Testing the largest local energy for a cosh-type well in three-dimensional hyperbolic space

(a) A particle in three-dimensional hyperbolic space of curvature −1 has H = −∇² + V with V = (1/4) cosh⁴r − 4 sech²r (ħ²/2m = 1), where r is the distance from a fixed point. E₀ is its lowest energy. The ground state has no node, so work among radial states. Here ∇²ψ = ψ″ + 2ψ′ coth r, with weight sinh²r. Put y = sech²r ∈ (0, 1], so that y′ = −2y tanh r, tanh²r = 1 − y and V = 1/(4y²) − 4y. Let φ > 0 have −φ′/φ = W, where W = (3/y − 1) tanh r. Prove or refute the claim E₀ ≤ sup Hφ/φ.
(b) As in (a), with V = (1/4) cosh⁴r − 12 sech²r (which becomes 1/(4y²) − 12y) and W = (3/y − 3) tanh r.
(c) As in (a), with V = (1/4) cosh⁴r − 60 sech²r (which becomes 1/(4y²) − 60y) and W = (3/y + 2) tanh r.

Bounds are rounded outwards (lower ones down, upper ones up). Gaps and percentages come from the rounded numbers as printed.

(a) The local energy is U = Hφ/φ = V + div W − W², where div W = W′ + 2W coth r. Here
  div W = 12/y − 5 − y and W² = 9/y² − 15/y + 7 − y
  U = −35/(4y²) + 27/y − 12 − 4y
  y²(32/5 − U) = 35/4 − 27y + 92y²/5 + 4y³ = 4y(y − 1/2)² + (112/5)(y − 5/8)² ≥ 0
so sup U ≤ 32/5 = 6.4. As W → ∞ as r → ∞, φ is normalizable and its energy is an average of U, and the claim is true.

The other half of Barta's inequality, E₀ ≥ inf U, holds for any other W too, and needs no decay. With W = (a/y + b + ky) tanh r, U = (1/4 − a²)/y² + (a² − 2ab + 4a)/y + 2ab − 2ak − b² − a + 2b + (2ak + b² − 2bk + b − 4)y + (2bk − k² + 3k)y² + k²y³, and inf U is largest near a = 0.500, b = 1.99 and k = −0.192. For W = (1/(2y) + 2 − y/5) tanh r,
  div W = 2/y + 7/2 + 2y − 3y²/5 and W² = 1/(4y²) + 7/(4y) + 9/5 − 23y/5 + 21y²/25 − y³/25
  U = 1/(4y) + 17/10 + 13y/5 − 36y²/25 + y³/25
  y(U − 6757/2160) = 1/4 − 617y/432 + 13y²/5 − 36y³/25 + y⁴/25 = (y − 5/12)²[(1 − y)(41/30 − y/25) + 13/240] + 23/6912 ≥ 0
so E₀ ≥ 6757/2160 > 3.128.

Upper bound. Take ψ = (1 − 2y/3)χ with χ = (sech r)^(9/2), so that ψ′/χ = (13y/3 − 9/2) tanh r. Averaging over the normalized χ², ⟨yⁿ⁺¹⟩/⟨yⁿ⟩ = (2n + 7)/(2(n + 5)), so ⟨1/y²⟩ = 16/5, ⟨1/y⟩ = 8/5, ⟨y⟩ = 7/10, ⟨y²⟩ = 21/40 and ⟨y³⟩ = 33/80. Then
  norm = ⟨1 − 4y/3 + 4y²/9⟩ = 1 − 14/15 + 7/30 = 3/10
  kinetic = ⟨81/4 − 237y/4 + 520y²/9 − 169y³/9⟩ = 81/4 − 1659/40 + 91/3 − 1859/240 = 109/80
  potential = ⟨1/(4y²) − 1/(3y) + 1/9 − 4y + 16y²/3 − 16y³/9⟩ = 4/5 − 8/15 + 1/9 − 14/5 + 14/5 − 11/15 = −16/45
and E₀ ≤ (109/80 − 16/45)/(3/10) = 725/216 < 3.357.

So 3.128 ≤ E₀ ≤ 3.357, a gap of 3.3% of the zero-point energy (6.93). Numerically (uncertified) E₀ ≈ 3.1846. On the same scale the lower bound misses it by 0.82%, and the upper bounds 6.400 and 3.357 by 46% and 2.5%.

(b) Here
  div W = 12/y − 9 − 3y and W² = 9/y² − 27/y + 27 − 9y
  U = −35/(4y²) + 39/y − 36 − 6y
  y²(39/8 − U) = 35/4 − 39y + 327y²/8 + 6y³ = 6y(y − 1/2)² + (375/8)(y − 54/125)² + 1/500 ≥ 0
so sup U ≤ 39/8 < 4.88. As W → ∞ as r → ∞, φ is normalizable and its energy is an average of U, and the claim is true.

With W = a tanh r, U = 1/(4y²) + 2a − a² + (a² + a − 12)y, and inf U is largest near a = 3.31. For W = (7/2) tanh r,
  div W = 7 + 7y/2 and W² = 49/4 − 49y/4
  U = 1/(4y²) − 21/4 + 15y/4
  y²(U + 12/5) = 1/4 − 57y²/20 + 15y³/4 = (y − 1/2)²(27/32 + 15y/4) + (9/160)(y − 5/6)² ≥ 0
so E₀ ≥ −12/5 = −2.4.

Upper bound. The state ψ = (sech r)^a has ⟨yⁿ⁺¹⟩/⟨yⁿ⟩ = 2(a + n − 1)/(2a + 2n + 1), and kinetic energy 3a²/(2a + 1). So ⟨H⟩ = 3a²/(2a + 1) + (2a − 1)(2a − 3)/(16(a − 3)(a − 2)) − 24(a − 1)/(2a + 1), which has a minimum near a = 4.16, and a = 4 gives E₀ ≤ 16/3 + 35/32 − 8 = −151/96 < −1.57.

So −2.40 ≤ E₀ ≤ −1.57, a gap of 8.3% of the zero-point energy (9.97). Numerically (uncertified) E₀ ≈ −1.783. On the same scale the lower bound misses it by 6.2%, and the upper bounds 4.88 and −1.57 by 67% and 2.1%.

(c) Here
  div W = 12/y + 1 + 2y and W² = 9/y² + 3/y − 8 − 4y
  U = −35/(4y²) + 9/y + 9 − 54y
  y²(−163/5 − U) = 35/4 − 9y − 208y²/5 + 54y³ = (y − 3/5)²(96/5 + 54y) + 4(y − 27/40)² + 31/2000 ≥ 0
so sup U ≤ −163/5 = −32.6. As W → ∞ as r → ∞, φ is normalizable and its energy is an average of U, and the claim is true.

With W = a tanh r, U = 1/(4y²) + 2a − a² + (a² + a − 60)y, and inf U is largest near a = 7.32. For W = (22/3) tanh r,
  div W = 44/3 + 22y/3 and W² = 484/9 − 484y/9
  U = 1/(4y²) − 352/9 + 10y/9
  y²(U + 946/25) = 1/4 − 286y²/225 + 10y³/9 = (10/9)y(y − 4/5)² + (38/75)(y − 40/57)² + 1/2052 ≥ 0
so E₀ ≥ −946/25 = −37.84.

Upper bound. The state ψ = (sech r)^a has ⟨yⁿ⁺¹⟩/⟨yⁿ⟩ = 2(a + n − 1)/(2a + 2n + 1), and kinetic energy 3a²/(2a + 1). So ⟨H⟩ = 3a²/(2a + 1) + (2a − 1)(2a − 3)/(16(a − 3)(a − 2)) − 120(a − 1)/(2a + 1), which has a minimum near a = 7.37, and a = 7 gives E₀ ≤ 49/5 + 143/320 − 48 = −12081/320 < −37.753.

So −37.840 ≤ E₀ ≤ −37.753, a gap of 0.40% of the zero-point energy (22.0). Numerically (uncertified) E₀ ≈ −37.7825. On the same scale the lower bound misses it by 0.26%, and the upper bounds −32.600 and −37.753 by 24% and 0.13%.